Positive kernels for the spin-½ chain with Heisenberg couplings 1/r² and short-range Heisenberg bonds

Each site n ∈ ℤ has a spin Sₙ of length ½ (ħ = 1), and

H = Σₙ Σᵣ J(r) Sₙ·Sₙ₊ᵣ + Σₙ [−0.25 Sₙ·Sₙ₊₁],

with J(r) = 1/r² for every r ≥ 1. Bound the ground-state energy per site, e, with no cut-off on the range.

Bounds are rounded outwards (lower ones down, upper ones up), and each term of a lower bound, such as the self-energy, is rounded down. Gaps and percentages come from the printed numbers.

For a block of ℓ adjacent spins with total spin T, let Q(ℓ) = T² ≥ 0. Summed over positions, it holds each pair at distance r < ℓ with weight 2(ℓ − r), and each Sₙ² with weight ℓ. Since J = 1, 1/4, 1/9, 1/16, 1/25, 1/36, … is convex, the numbers a(ℓ) = [J(ℓ − 1) − 2J(ℓ) + J(ℓ + 1)]/2 are positive: a(4) = 47/3600, a(5) = 37/7200, a(6) ≈ 0.00243, a(7) ≈ 0.00129, …. Per site, the sum of a(ℓ)Q(ℓ) over ℓ ≥ 4 is ½G(0) Sₙ² + Σᵣ G(r) Sₙ·Sₙ₊ᵣ, where G equals J for r ≥ 3 and continues inwards along a straight line, G(2) = 23/144, G(1) = 5/24 and G(0) = 37/144. G is called a positive kernel because this operator is nonnegative. Odd blocks have half-integer spin and Q ≥ 3/4, so it is even at least (3/4)[a(5) + a(7) + …] ≥ 0.0055.

Taking that operator out of H leaves J − G = 19/24 at r = 1 and 13/144 at r = 2, the short-range terms, and the self-energy −(37/288) Sₙ² = −37/384. Apart from that constant, this is the sum of the translates of

K = (13/48) (S₁·S₂ + S₂·S₃) + (13/144) S₁·S₃,

and so at least K's lowest level per site. The sectors of K begin at −143/576 ≈ −0.2483 for total spin ½ (2 multiplets) and 91/576 ≈ 0.158 for 3/2 (1). So e ≥ −0.2483 − 0.0964 + 0.0055 = −0.3392.

A matrix-product state of bond dimension 24, with blocks of over 49 spins bounded piecewise by Cauchy–Schwarz, gives e ≤ −0.3007. It has ⟨Q(4)⟩ = 0.75, ⟨Q(5)⟩ = 0.86, ⟨Q(6)⟩ = 0.83, ⟨Q(7)⟩ = 0.90 and ⟨Q(12)⟩ = 0.94. Its Σ a(ℓ)[⟨Q(ℓ)⟩ − min Q(ℓ)] over 4 ≤ ℓ ≤ 49 is 0.0141, which is 37% of the gap from −0.3007 down to −0.3392.

Using only blocks with ℓ ≥ 6 gives G(0), …, G(4) ≈ 0.1011, 0.0889, 0.0767, 0.0644, 0.0522, so J − G ≈ 0.9111, 0.1733, 0.0467, 0.0103. Sharing each remaining term unevenly among its copies on five spins gives

K = 0.15 S₁·S₂ + 0.18055 S₂·S₃ + 0.18055 S₃·S₄ + 0.15 S₄·S₅ + 0.1 S₁·S₃ − 0.0267 S₂·S₄ + 0.1 S₃·S₅ + 0.02335 S₁·S₄ + 0.02335 S₂·S₅ + 0.0103 S₁·S₅.

The sectors of K begin at −0.2820002 for total spin ½, −0.144 for 3/2 and 0.22285 for 5/2. So e ≥ −0.2821 − 0.0380 (self-energy) + 0.0016 (odd blocks) − 0.0001 (rounding of the couplings) = −0.3186.

Below, couplings that fit in a cluster are bounded by minimizing over density matrices with equal left and right marginals. The longer ones are each set to their least value, −0.75 J(r), or absorbed in a kernel that equals J at those distances. It is the straight line, or an optimized one that may hold any squares of weighted sums of 25 adjacent spins and reweight the odd blocks. A gap is the distance to −0.3007 as a fraction of |e| ≈ 0.3007.

spins | ΣJ beyond the cluster | bond by bond | gap | straight line | gap | optimized | gap | its time
3 | 0.39 | −0.609 | 103% | −0.3391 | 13% | −0.338 | 12% | 0.1 s
4 | 0.28 | −0.581 | 93% | −0.3391 | 13% | −0.338 | 12% | 0.1 s
5 | 0.22 | −0.478 | 59% | −0.3182 | 5.8% | −0.318 | 5.8% | 0.1 s
6 | 0.18 | −0.467 | 55% | −0.3182 | 5.8% | −0.318 | 5.8% | 0.1 s
7 | 0.15 | −0.424 | 41% | −0.3107 | 3.3% | −0.3103 | 3.2% | 0.5 s
8 | 0.13 | −0.418 | 39% | −0.3107 | 3.3% | −0.3103 | 3.2% | 0.2 s
9 | 0.12 | −0.394 | 31% | −0.3072 | 2.2% | −0.3069 | 2.1% | 0.6 s
10 | 0.11 | −0.391 | 30% | −0.3072 | 2.2% | −0.3069 | 2.1% | 6 s

Altogether −0.3069 ≤ e ≤ −0.3007. The lower bound comes from the table's optimized entry for ten spins, by a separate certificate that is not printed. On ten spins the optimized kernel leaves a gap of 0.0062, 15 times smaller than the 0.0903 from bounding far bonds one by one. The kernels there, and the uncertified means of Sₙ·Sₙ₊ᵣ, are:

r | J | straight-line G | optimized G | mean with the optimized G | in the trial state
0 | – | 0.027 | 0.031 | – | –
1 | 1.0 | 0.026 | 0.031 | −0.450 | −0.441
2 | 0.25 | 0.024 | 0.029 | 0.173 | 0.162
3 | 0.11 | 0.022 | 0.027 | −0.149 | −0.124
4 | 0.063 | 0.020 | 0.025 | 0.109 | 0.082
5 | 0.040 | 0.019 | 0.023 | −0.118 | −0.071
6 | 0.028 | 0.017 | 0.020 | 0.109 | 0.054
7 | 0.020 | 0.015 | 0.017 | −0.149 | −0.049
8 | 0.016 | 0.013 | 0.015 | 0.173 | 0.040
9 | 0.012 | 0.012 | 0.012 | −0.450 | −0.038